Thermal magnetization of the spin-½ anisotropic XY ferromagnet in a field on the edge-decorated diamond lattice at T = 16

The infinite edge-decorated diamond lattice has sites A to F in each cell (x,y,z). The bonds are A–B, A–F(0,0,−1), B–C, B–D, B–E(−1,0,0), C–F(0,−1,0), D–F, E–F and their translates, where a bare letter means cell 0. Each site has Pauli matrices X, Y, Z, and H is the sum of −2 XᵢXⱼ − YᵢYⱼ over bonds and −3 Zᵢ over sites. Bound ⟨Z₁⟩, where spin 1 is on A, in any equilibrium state at temperature T = 16 that has all of H's symmetries.

Bounds are rounded outwards (lower ones down, upper ones up), unless marked "about". Gaps come from the printed numbers.

In equilibrium no local operator a can lower the free energy, which gives the energy–entropy balance ⟨a†[H,a]⟩/T ≥ ⟨a†a⟩ ln(⟨a†a⟩/⟨aa†⟩). The right side is convex, and so at least its tangent (1 + t)⟨a†a⟩ − c⟨aa†⟩ whenever c ≥ eᵗ.

Number the nearby sites 2 = B, 3 = F(0,0,−1), 4 = C, 5 = D, 6 = E(−1,0,0). Then [H, X₁] = 2iZ₁Y₂ + 2iZ₁Y₃ − 6iY₁ and [H, Z₁] = 4iY₁X₂ − 2iX₁Y₂ + 4iY₁X₃ − 2iX₁Y₃, and so on. Symmetry, with complex conjugation, reduces the averages needed below to m₁ = ⟨Z₁⟩, m₂ = ⟨X₁X₂⟩, m₃ = ⟨Y₁Y₂⟩, m₄ = ⟨Z₂⟩, m₅ = ⟨Y₁Z₂Y₄⟩, m₆ = ⟨Z₁X₂X₃⟩, m₇ = ⟨X₂X₃⟩, m₈ = ⟨Z₁Z₂⟩, m₉ = ⟨Y₁Y₄⟩, m₁₀ = ⟨X₁X₄⟩ and m₁₁ = ⟨Y₂Y₃⟩. Each inequality is scaled to whole numbers.

For a lower bound:
a = X₁ + iY₁ has ⟨a†a⟩ = 2 − 2m₁, ⟨aa†⟩ = 2 + 2m₁ and ⟨a†[H,a]⟩ = −12 + 12m₁ + 8m₂ + 4m₃, and with t = −1/8, c = 23/26 gives −38 + 222m₁ + 26m₂ + 13m₃ ≥ 0.
a = X₁ + iY₁ + Z₁X₂ has ⟨a†a⟩ = 3 − 2m₁ + 2m₂, ⟨aa†⟩ = 3 + 2m₁ − 2m₂ and ⟨a†[H,a]⟩ = −4 + 8m₁ + 10m₂ + 6m₃ + 4m₄ + 6m₅ − 4m₆ + 8m₇, and with t = 1/4, c = 9/7 gives −8 + 312m₁ − 249m₂ + 21m₃ + 14m₄ + 21m₅ − 14m₆ + 28m₇ ≥ 0.
a = Z₂ + iX₁Y₂ − iY₁X₂ − Z₁ has ⟨a†a⟩ = 4 + 4m₂ + 4m₃ − 4m₈, ⟨aa†⟩ = 4 − 4m₂ − 4m₃ − 4m₈ and ⟨a†[H,a]⟩ = 24 + 56m₂ + 40m₃ + 8m₇ − 24m₈ + 12m₉ + 24m₁₀ + 4m₁₁, and with t = 1/2, c = 5/3 gives 26 − 110m₂ − 122m₃ + 6m₇ − 26m₈ + 9m₉ + 18m₁₀ + 3m₁₁ ≥ 0.
Added with weights 17, 1, 2, these make −602 + 4086m₁ − 27m₂ − 2m₃ + 14m₄ + 21m₅ − 14m₆ + 40m₇ − 52m₈ + 18m₉ + 36m₁₀ + 6m₁₁ ≥ 0. As no m exceeds 1 in size, m₁ ≥ 62/681, about 0.091.

For an upper bound:
a = X₁ − iY₁ has ⟨a†a⟩ = 2 + 2m₁, ⟨aa†⟩ = 2 − 2m₁ and ⟨a†[H,a]⟩ = 12 + 12m₁ + 8m₂ + 4m₃, and with t = 1/2, c = 5/3 gives 13 − 67m₁ + 6m₂ + 3m₃ ≥ 0.
a = Z₂ + iX₁Y₂ − iY₁X₂ − Z₁ has ⟨a†a⟩ = 4 + 4m₂ + 4m₃ − 4m₈, ⟨aa†⟩ = 4 − 4m₂ − 4m₃ − 4m₈ and ⟨a†[H,a]⟩ = 24 + 56m₂ + 40m₃ + 8m₇ − 24m₈ + 12m₉ + 24m₁₀ + 4m₁₁, and with t = 1/2, c = 5/3 gives 26 − 110m₂ − 122m₃ + 6m₇ − 26m₈ + 9m₉ + 18m₁₀ + 3m₁₁ ≥ 0.
Added with weights 31, 1, these make 429 − 2077m₁ + 76m₂ − 29m₃ + 6m₇ − 26m₈ + 9m₉ + 18m₁₀ + 3m₁₁ ≥ 0. As no m exceeds 1 in size, m₁ ≤ 596/2077, about 0.287.

Imposing this for every a on k connected sites, at 12 equally spaced t up to ±0.6875, with stationarity and positive density matrices on k + 1 sites, is a semidefinite program. Gaps are relative to the last interval's midpoint, 0.182.
k | shapes of k sites | unknown averages | m₁ ≥ | m₁ ≤ | gap | time
1 | 2 | 5 | 0.008 | 0.302 | 162% | 0.1 s
2 | 1 | 21 | 0.156 | 0.206 | 27% | 0.2 s
3 | 2 | 71 | 0.166 | 0.198 | 18% | 3 s

At k = 3, the range is [−1.000, 1.000] without the balance inequalities, [0.166, 0.285] with only the negative t, [0.139, 0.198] with only the positive t, and [0.165, 0.199] with four t up to ±0.5625. Leaving out stationarity gives [0.164, 0.199]. At other temperatures, with the t spaced to suit, it is [0.045, 0.048] at T = 64, [0.089, 0.098] at T = 32, [0.279, 0.388] at T = 8 and [0.386, 0.657] at T = 4.